Relaxation rate of a facilitated spin chain with a softened constraint

In equilibrium the sites of an infinite chain independently hold 0 or 1, with probabilities 1/9 and 8/9. Site i is redrawn at rate 1 if at least one of the sets {i + 1} and {i + 2} holds only 1's, and at rate 1/100 otherwise. Bound the generator's gap Δ.

All bounds are rounded outwards (lower ones down, upper ones up). The percentage width comes from the printed bounds, as does the percentage after “at least”, which is rounded down.

Minus the generator is H = Σhᵢ, where hᵢ = g(1 − average over site i), and the rate g depends on the context, which is written with a dot for that site. Comparison with independent sites gives Δ ≥ 1/100.

On 2 free sites (in parentheses) between fixed ones, the nonzero blocks of H are
(00,01,10,11)00: [[16,−8,−8,0], [−1,801,0,−800], [−1,0,9,−8], [0,−100,−1,101]]/900, characteristic polynomial x(100x − 1)(10000x² − 10200x + 189), eigenvalues 0, 1/100, (51 − 6√67)/100, (51 + 6√67)/100
(00,01,10,11)01: [[808,−800,−8,0], [−100,900,0,−800], [−1,0,801,−800], [0,−100,−100,200]]/900, characteristic polynomial x(x − 1)(100x² − 201x + 90), eigenvalues 0, 0.673, 1, 1.34
(00,01,10,11)10 (and 1 more with this spectrum): [[16,−8,−8,0], [−1,9,0,−8], [−1,0,9,−8], [0,−1,−1,2]]/9, eigenvalues 0, 1 (×2), 2

On 3 free sites, the slowest blocks of H are
(000,001,010,011,100,101,110,111)00: [[24,−8,−8,0,−8,0,0,0], [−1,1601,0,−800,0,−800,0,0], [−1,0,809,−8,0,0,−800,0], [0,−100,−1,901,0,0,0,−800], [−1,0,0,0,17,−8,−8,0], [0,−100,0,0,−1,901,0,−800], [0,0,−100,0,−1,0,109,−8], [0,0,0,−100,0,−100,−1,201]]/900, eigenvalues 0, 1/100, (51 − 6√67)/100, 0.0278, 1.00, …
(000,001,010,011,100,101,110,111)01: [[816,−800,−8,0,−8,0,0,0], [−100,1700,0,−800,0,−800,0,0], [−1,0,1601,−800,0,0,−800,0], [0,−100,−100,1000,0,0,0,−800], [−1,0,0,0,809,−800,−8,0], [0,−100,0,0,−100,1000,0,−800], [0,0,−100,0,−1,0,901,−800], [0,0,0,−100,0,−100,−100,300]]/900, eigenvalues 0, 0.673, 0.798, 1, 1.05, …

A short certificate, checked exactly, is M = 0.35{h₁,h₂} + 0.65{h₂,h₃} + {h₁,h₃} + ΣᵢΣ_P aᵢ(P) g(P) Pᵢ ≥ 0, where h = Σg(P) P, with one projector P for each context:
context | g | a₁, a₂, a₃ | g − Σa
·00 | 1/100 | −0.023, −0.01, 0.001 | 0.042
·01 | 1 | 1.889, −1.014, 0.083 | 0.042
·10 | 1 | 0.4, 0.5, 0.058 | 0.042
·11 | 1 | −0.086, 1, 0.044 | 0.042
The anticommutators have total weight 1 at each distance up to 2, as in H², and farther terms commute and have products ≥ 0. So the translates of M add up to at most H² − 0.042H, and Δ ≥ 0.042.

Upper bounds. A test function Σₓe^(ikx)uₓ gives Δ ≤ f/S, its Dirichlet form over its variance, per site. Below, [w] is 1 where the string w occurs and 0 elsewhere. For u = [0] at k = 0, f sums probability × rate × |change|² over one direction of each move that contributes: (1→0)00 8/729 × 1/900 × 1; (1→0)01 64/729 × 1/9 × 1; (1→0)1 64/81 × 1/9 × 1. S is the Fourier sum of the covariances at all distances, and both come from unrounded values. The best few distinct bounds from each length of string, with k the best multiple of π/2 or π/3 for each u:
u | mean | covariance at distance 0, 1, … | k | S | f | Δ ≤
[0] | 1/9 | 8/81 | 0 | 8/81 | 1778/18225 | 889/900
[10] | 8/81 | 584/6561, −64/6561 | π | 712/6561 | 0.1138 | 1.05
[11] | 64/81 | 1088/6561, 512/6561 | 0 | 704/2187 | 0.331 | 1.03
[101] | 64/729 | 0.0801, −0.00771, 0.000963 | π | 0.09743 | 0.09935 | 1.02
[111] | 512/729 | 0.209, 0.131, 0.0617 | 0 | 0.594 | 0.634 | 1.07
[1111] | 4096/6561 | 0.235, 0.165, 0.104, 0.0487 | 0 | 0.869 | 0.963 | 1.11
[11111] | 0.555 | 0.247, 0.185, 0.131, 0.0818, … | 0 | 1.12 | 1.29 | 1.16
[111111] | 0.493 | 0.250, 0.195, 0.146, 0.103, … | 0 | 1.33 | 1.59 | 1.20
Optimizing u on 2, 3, 7, 9 sites (2, 4, 64, 256 parameters, 0.4 s) gives Δ ≤ 0.987, 0.969, 0.963, 0.963.

Lower bounds. Let εₘ be the least nonzero level of m consecutive terms with the worst fixed boundary. Terms more than 2 apart commute, so their products are ≥ 0, and ‖h‖ ≤ 1. Squaring the block and adding its translates, as Knabe did, then gives Δ ≥ (mεₘ − 2²)/(m − 2), which no length below makes positive. More flexibly, a semidefinite program makes Σᵢⱼhᵢhⱼ/(m − |i − j|) − γΣhᵢ/m + Y⊗1 − 1⊗Y ≥ 0 on the block, where Y acts on the excited states of m − 1 terms, within each class of strings that they connect. Over all translates Y cancels and only distant products are missing, so H² ≥ γH and Δ ≥ γ.
m | largest matrix | εₘ ≥ | that boundary | unknowns in Y | γ | seconds
3 | 8 | 1/100 | …00 | 24 | 0.0443 | 0.02
4 | 16 | 1/100 | …00 | 112 | 0.0621 | 0.03
5 | 32 | 1/100 | …00 | 480 | 0.0799 | 0.1
6 | 64 | 1/100 | …00 | 1984 | 0.0976 | 2
7 | 128 | 0.0099999 | …00 | 8064 | 0.115 | 67
8 | 256 | 0.0099999 | …00 | – | not run | 0.1

What mattered at m = 6. Each version of that inequality is limited by a worst block state (uncertified), whose products at distance 0, 1, … add up to about the best γ, in units of its energy. With Y = 0 it has ≈0, ≈0, ≈0, ≈0, ≈0, 100% of its energy on successive terms, whereas Y forces equal shares.
version | % of its energy in the leading contexts | products by distance | γ
Y = 0 | ·00: 100 | 0.0100, ≈0, ≈0, ≈0, ≈0, ≈0 | 0.00999
no products beyond distance 2 | ·00: 100, the rest: <1 | 0.0107, 0.0171, 0.0166 | 0.0444
full | ·00: 100, the rest: <1 | 0.0107, 0.0172, 0.0165, 0.0178, 0.0178, 0.0178 | 0.0976

So 0.115 ≤ Δ ≤ 0.963, a width of 88% of the upper bound. The level ε₈ ≤ 0.0100001, with ≈0, ≈0, ≈0, ≈0, ≈0, ≈0, ≈0, 100% of its energy on successive terms, lies at least 91% below Δ: the ends put it inside the bulk gap.